Exactly solvable pieces for the spin-1 Heisenberg model on the square-kagome lattice with centred triangles, J = (1/2, 1/2, 1, 1/3)

Spins 1 sit on the infinite square-kagome lattice with centred triangles. Its 2D cell has ten sites (A1, A2, B1 to B4, C1 to C4), and B3(0,−1) is B3 shifted by (0,−1) cells. Each cell's 24 bonds form four symmetry classes:
class 1, J₁ = 1/2: A1–B1, A1–B2, A1–B3(0,−1), A1–B4(0,−1), A2–B1(1,0), A2–B2, A2–B3, A2–B4(1,0) (making a connected net)
class 2, J₂ = 1/2: B1–B2, B1–B4, B2–B3, B3–B4 (making squares)
class 3, J₃ = 1: A1–C1, A1–C2(0,−1), A2–C3(1,0), A2–C4 (spokes, making three-site paths)
class 4, J₄ = 1/3: B1–C1, B1–C3, B2–C1, B2–C4, B3–C2, B3–C4, B4–C2, B4–C3 (spokes, making octagons)
H = Σ J Sᵢ·Sⱼ counts each bond once, with ħ = 1. Bound the ground-state energy per site, e.

Decimal bounds are rounded outwards (lower ones down, upper ones up). Gaps and percentages come from the printed numbers.

Let cₖ be the mean of ⟨S·S⟩ over class k. The classes have 4/5, 2/5, 2/5 and 4/5 bonds per site, so e = (2/5)c₁ + (1/5)c₂ + (2/5)c₃ + (4/15)c₄. An operator inequality on a small piece, averaged over its symmetry copies, constrains c₁, c₂, c₃ and c₄ in any state. Minimizing e under such constraints gives a lower bound. A piece's sites are numbered as listed, and a sum of spins shares its letter with its quantum number.

Single bonds allow −2 ≤ c₁, c₂, c₃, c₄ ≤ 1, so e ≥ −38/15, with the optimum c = (−2, −2, −2, −2).

Stars.
(a) On the three-arm star {C1, A1, B1, B2}, K = S₂+S₃+S₄ and T = S₁+K give S₁·K = (1/2)T(T+1) − (1/2)K(K+1) − 1, with minimum −4 at (K, T) = (3, 2) (next −3 at (2, 1), then −2 at (1, 0)). Its bonds 1–2 (class 3) and 1–3, 1–4 (class 4) give c₃ + 2c₄ ≥ −4, which the last optimum's −6 violates.
(b) On the four-arm star {A1, B1, B2, C1, C2(0,−1)}, K = S₂+S₃+S₄+S₅ and T = S₁+K give S₁·K = (1/2)T(T+1) − (1/2)K(K+1) − 1, with minimum −5 at (K, T) = (4, 3) (next −4 at (3, 2), then −3 at (2, 1)). Its bonds 1–2, 1–3 (class 1) and 1–4, 1–5 (class 3) give 2c₁ + 2c₃ ≥ −5, which the last optimum's −8 violates.
(c) The four-arm star {B1, B2, B4, C1, C3} has the levels of (b). Its bonds 1–2, 1–3 (class 2) and 1–4, 1–5 (class 4) give 2c₂ + 2c₄ ≥ −5, which the last optimum's −8 violates.
(d) On the six-arm star {A1, B1, B2, C1, B3(0,−1), B4(0,−1), C2(0,−1)}, K = S₂+…+S₇ and T = S₁+K give S₁·K = (1/2)T(T+1) − (1/2)K(K+1) − 1, with minimum −7 at (K, T) = (6, 5) (next −6 at (5, 4), then −5 at (4, 3)). Its bonds 1–2, 1–3, 1–5, 1–6 (class 1) and 1–4, 1–7 (class 3) give 4c₁ + 2c₃ ≥ −7, which the last optimum's −12 violates.
By (a), (b), (c) and (d), e = (1/30)(c₃ + 2c₄) + (1/6)(2c₁ + 2c₃) + (1/10)(2c₂ + 2c₄) + (1/60)(4c₁ + 2c₃) ≥ −2/15 − 5/6 − 1/2 − 7/60 = −19/12, now at c = (−1, −5/4, −3/2, −5/4).

Simplices.
(e) On the triangle {A1, B1, B2}, T = S₁+S₂+S₃ gives S₁·S₂ + S₁·S₃ + S₂·S₃ = (1/2)T(T+1) − 3, with minimum −3 at T = 0 (next −2 at 1, then 0 at 2). Its bonds 1–2, 1–3 (class 1) and 2–3 (class 2) give 2c₁ + c₂ ≥ −3, which the last optimum's −13/4 violates.
(f) On the tetrahedron {A1, B1, B2, C1}, T = S₁+S₂+S₃+S₄ gives S₁·S₂ + S₁·S₃ + S₁·S₄ + S₂·S₃ + S₂·S₄ + S₃·S₄ = (1/2)T(T+1) − 4, with minimum −4 at T = 0 (next −3 at 1, then −1 at 2). Its bonds 1–2, 1–3 (class 1), 2–3 (class 2), 1–4 (class 3) and 2–4, 3–4 (class 4) give 2c₁ + c₂ + c₃ + 2c₄ ≥ −4, which the last optimum's −29/4 violates.
The new optimum also rests on a piece of an earlier kind.
(g) On the two-arm star {A1, C1, C2(0,−1)}, K = S₂+S₃ and T = S₁+K give S₁·K = (1/2)T(T+1) − (1/2)K(K+1) − 1, with minimum −3 at (K, T) = (2, 1) (next −2 at (1, 0), then −1 at (1, 1) and (2, 2)). Its two bonds of class 3 give 2c₃ ≥ −3, which the last optimum's −3 just meets.
By (g), (e) and (f), e = (2/15)(2c₃) + (1/15)(2c₁ + c₂) + (2/15)(2c₁ + c₂ + c₃ + 2c₄) ≥ −2/5 − 1/5 − 8/15 = −17/15, now at c = (−1, −1, −3/2, 1/4).

Complete multipartite pieces gain nothing, as c = (−1, −1, −3/2, 1/4) still satisfies all 3 inequalities kept for these pieces, which aren't listed here.

Pieces with weighted inner bonds.
(h) On the 5-site piece {A1, C2(0,−1), B1, B2, C1}, K = S₃+S₄+S₅, L = S₂+K and T = S₁+L give 2S₁·L + S₃·S₄ + S₃·S₅ + S₄·S₅ = T(T+1) − L(L+1) + (1/2)K(K+1) − 5, with minimum −8 at (K, L, T) = (1, 2, 1) and (2, 3, 2) (next −7 at (0, 1, 0) and (3, 4, 3)). Its bonds 1–3, 1–4 (class 1), 3–4 (class 2), 1–2, 1–5 (class 3) and 3–5, 4–5 (class 4), counted with their weights, give 4c₁ + c₂ + 4c₃ + 2c₄ ≥ −8, which the last optimum's −21/2 violates.
(i) The 5-site piece {B1, B4, A1, B2, C1} has the levels of (h). Its bonds 1–3, 3–4 (class 1), 1–2, 1–4 (class 2), 3–5 (class 3) and 1–5, 4–5 (class 4), counted with their weights, give 3c₁ + 4c₂ + c₃ + 3c₄ ≥ −8, which the last optimum's −31/4 satisfies.
(j) On the 7-site piece {B1, A1, B2, C1, B4, C3, A2(−1,0)}, K = S₂+S₃+S₄, L = S₅+S₆+S₇, M = K+L and T = S₁+M give 2S₁·M + S₅·S₆ + S₅·S₇ + S₆·S₇ + S₂·S₃ + S₂·S₄ + S₃·S₄ = T(T+1) − M(M+1) + (1/2)L(L+1) + (1/2)K(K+1) − 8, with minimum −10 at (K, L, M, T) = (1, 1, 2, 1), (1, 2, 3, 2) and (2, 2, 4, 3) (next −9), up to swapping like groups of sites. Its four class-1, two class-2, two class-3 and four class-4 bonds, counted with their weights, give 6c₁ + 4c₂ + 2c₃ + 6c₄ ≥ −10, which the last optimum's −23/2 violates.
By (g), (h), (i) and (j), e = (2/45)(2c₃) + (1/15)(4c₁ + c₂ + 4c₃ + 2c₄) + (1/45)(3c₁ + 4c₂ + c₃ + 3c₄) + (1/90)(6c₁ + 4c₂ + 2c₃ + 6c₄) ≥ −2/15 − 8/15 − 8/45 − 1/9 = −43/45, now at c = (−1/12, −3/2, −3/2, −1/12).

Trial states give upper bounds.
Point the spins in a plane, with A1 at 0°, A2 at 330°, B1 at 105°, B2 at 270°, B3 at 105°, B4 at 270°, C1 at 180°, C2 at 195°, C3 at 195°, C4 at 150°, and turn them by 315° and 15° per cell along the two axes. Then c₁ = (1/8)cos 60° + (3/8)cos 90° + (3/8)cos 105° + (1/8)cos 135°, c₂ = cos 165°, c₃ = cos 180° and c₄ = (1/8)cos 45° + (3/8)cos 75° + (3/8)cos 90° + (1/8)cos 120°, so e ≤ −0.6095.
Or isolate the two-arm stars {A1, C1, C2(0,−1)} and {A2, C4, C3(1,0)} and the square {B1, B3, B2, B4}, repeated in every cell. Rotation-averaged ground states make all other bonds vanish. On {A1, C1, C2(0,−1)}, the levels are those of (g). On {B1, B3, B2, B4}, K = S₁+S₂, L = S₃+S₄ and T = K+L give (1/2)K·L = (1/4)T(T+1) − (1/4)L(L+1) − (1/4)K(K+1), with minimum −3 at (K, L, T) = (2, 2, 0). So e ≤ (−2 × 3 − 3)/10 = −9/10 = −0.9.

Each row keeps the pieces above it, except in the last column. Gaps run from the exact fractions above to the −9/10 of the product of pieces, relative to its magnitude.
pieces added | inequalities kept for these pieces (the strongest for each left side) | e ≥ | gap | e ≥ from these and single bonds
single bonds | 8 | −2.5334 | 181% | −2.5334
stars | 23 | −1.5834 | 76% | −1.5834
simplices | 4 | −1.1334 | 26% | −1.2667
complete multipartite pieces | 3 | −1.1334 | 26% | −2.0667
pieces with weighted inner bonds | 219 | −0.9556 | 6.2% | −0.9715
The last column also rests on:
  c₁ + c₂ + c₃ + c₄ ≥ −6, from equal weights on the square {A1, B1, B2, C1} (opposite corners first)
  2c₁ + 2c₄ ≥ −6, from equal weights on the square {A1, C1, B1, B2} (opposite corners first)
  −2c₁ + c₂ ≥ −2, from weights 1 (2–3) and −1 (1–2, 1–3) on the triangle {A1, B1, B2}
  2c₁ + c₂ + 2c₃ + 2c₄ ≥ −5, from weights 1 (1–2, 1–3, 1–4, 1–5, 3–4, 3–5, 4–5) on the 5-site piece {A1, C2(0,−1), B1, B2, C1}
  for simplices, e = (4/15)c₃ + (1/15)(2c₁ + c₂) + (2/15)(2c₁ + c₂ + c₃ + 2c₄) ≥ −8/15 − 1/5 − 8/15 = −19/15
  for complete multipartite pieces, e = (2/15)c₁ + (1/5)c₃ + (1/5)(c₁ + c₂ + c₃ + c₄) + (1/30)(2c₁ + 2c₄) ≥ −4/15 − 2/5 − 6/5 − 1/5 = −31/15
  for pieces with weighted inner bonds, e = (2/105)(−2c₁ + c₂) + (2/105)(2c₁ + c₂ + 2c₃ + 2c₄) + (3/35)(4c₁ + c₂ + 4c₃ + 2c₄) + (2/105)(3c₁ + 4c₂ + c₃ + 3c₄) ≥ −4/105 − 2/21 − 24/35 − 16/105 = −34/35
Of the inequalities kept in all rows together, 235 aren't printed above, as no bound in the table needs them.

So −0.9556 ≤ e ≤ −0.9000. The product of pieces, with c = (0, −3/2, −3/2, 0), leaves slack 0 in (g), 1/2 in (h), 1/2 in (i) and 1 in (j). Multiplied by 2/45, 1/15, 1/45 and 1/90, that is 0%, 60%, 20% and 20% of the gap of 1/18. With e ≤ −9/10, single bonds and the lettered inequalities force −0.875 ≤ c₁ ≤ 0.334; c₂ ≤ −0.250; −1.500 ≤ c₃ ≤ −1.000; c₄ ≥ −1.125.